A stack of three layers of electrons

Fermions with the Coulomb interaction fill parallel planes, each with density 1/(πr_s²) and a neutralizing background in that plane, with no tunnelling. In Hartree units, we bound the ground-state energy per particle, ε, for d = 10, 20 and 40.

Layer | Height z | Charge | r_s | Flavours | Principal masses
1 | 0 | −1 | 15 | 2 | 1
2 | d | −1 | 15 | 6 | 0.5, 4.5
3 | 2d | −1 | 30 | 1 | 2, 18

Bounds on ε are rounded outwards (lower ones down, upper ones up). Gaps and the trial's gain come from the printed numbers.

A layer with ν flavours has kinetic energy at least t = 1/(ν m r_s²), and its Fermi sea has the exchange energy −8/(3π√ν r_s), with m the masses' geometric mean and exchange reduced by the ellipse. From above, each layer is independently a sea, a polarized sea or a crystal (a polarized determinant of Gaussians on a triangular lattice). Let x be its share of the particles.

Layer | Share x | t | Exchange | Best state | Kinetic | Potential
1 | 4/9 | 0.00222 | −0.0400 | crystal | 0.00890 | −0.06627
2 | 4/9 | 0.000494 | −0.0215 | crystal | 0.00855 | −0.06495
3 | 1/9 | 0.000185 | −0.0263 | crystal | 0.00139 | −0.03532
So Σxt = 0.00123 and ε ≤ −0.0543.

From below (Onsager, Lieb–Narnhofer), smear each charge of layer i, and its background, over a ball of radius Rᵢ, and let zᵢⱼ be the layers' distances. By Newton's theorem that can only lower repulsion. The smeared energy is positive, once the self-energies 3x/(5R) are added. A sheet's potential is −2πn|z|, so unsmearing the backgrounds costs xᵢ⟨|zᵢⱼ + h − h′| − zᵢⱼ⟩/r_s,j² for each ordered pair of layers, h and h′ being heights in their balls. Within a layer that's 18xR/(35r_s²). For hollow shells 3/5 and 18/35 become 1/2 and 2/3.

d = 10 | 1 | 2 | 3
R | 13.2 | 12.8 | 16.5
R/r_s | 0.88 | 0.85 | 0.55
self-energy | 0.02020 | 0.02083 | 0.00404
own background | 0.01341 | 0.01300 | 0.00105
The overlap 1–2 (13.2 + 12.8 > 10) costs 0.00340, 2–3 (12.8 + 16.5 > 10) costs 0.00132 and 1–3 (13.2 + 16.5 > 20) costs 0.00005. So ε ≥ 0.00123 − 0.04507 − 0.02746 − 0.00477, which certifies −0.0761.

d = 20 | 1 | 2 | 3
R | 15.5 | 15.1 | 22.5
R/r_s | 1.0 | 1.0 | 0.75
self-energy | 0.01720 | 0.01766 | 0.00296
own background | 0.01575 | 0.01534 | 0.00143
The overlap 2–3 (15.1 + 22.5 > 20) costs 0.00038 and 1–2 (15.5 + 15.1 > 20) costs 0.00028. So ε ≥ 0.00123 − 0.03782 − 0.03252 − 0.00066, which certifies −0.0698.

d = 40 | 1 | 2 | 3
R | 16.2 | 16.2 | 31.8
R/r_s | 1.1 | 1.1 | 1.1
self-energy | 0.01646 | 0.01646 | 0.00210
own background | 0.01646 | 0.01646 | 0.00202
The overlap 2–3 costs less than 0.00001. So ε ≥ 0.00123 − 0.03502 − 0.03494 − 0.00001, which certifies −0.0688.

ε ≥ | d = 10 | d = 20 | d = 40
equal shells | −0.0799 (R = 10.5) | −0.0731 (R = 12.7) | −0.0725 (R = 13.6)
unequal shells | −0.0796 | −0.0725 | −0.0715
unequal balls | −0.0761 | −0.0698 | −0.0688
best gap/0.0555, the trial's gain over Σxt | 39% | 28% | 26%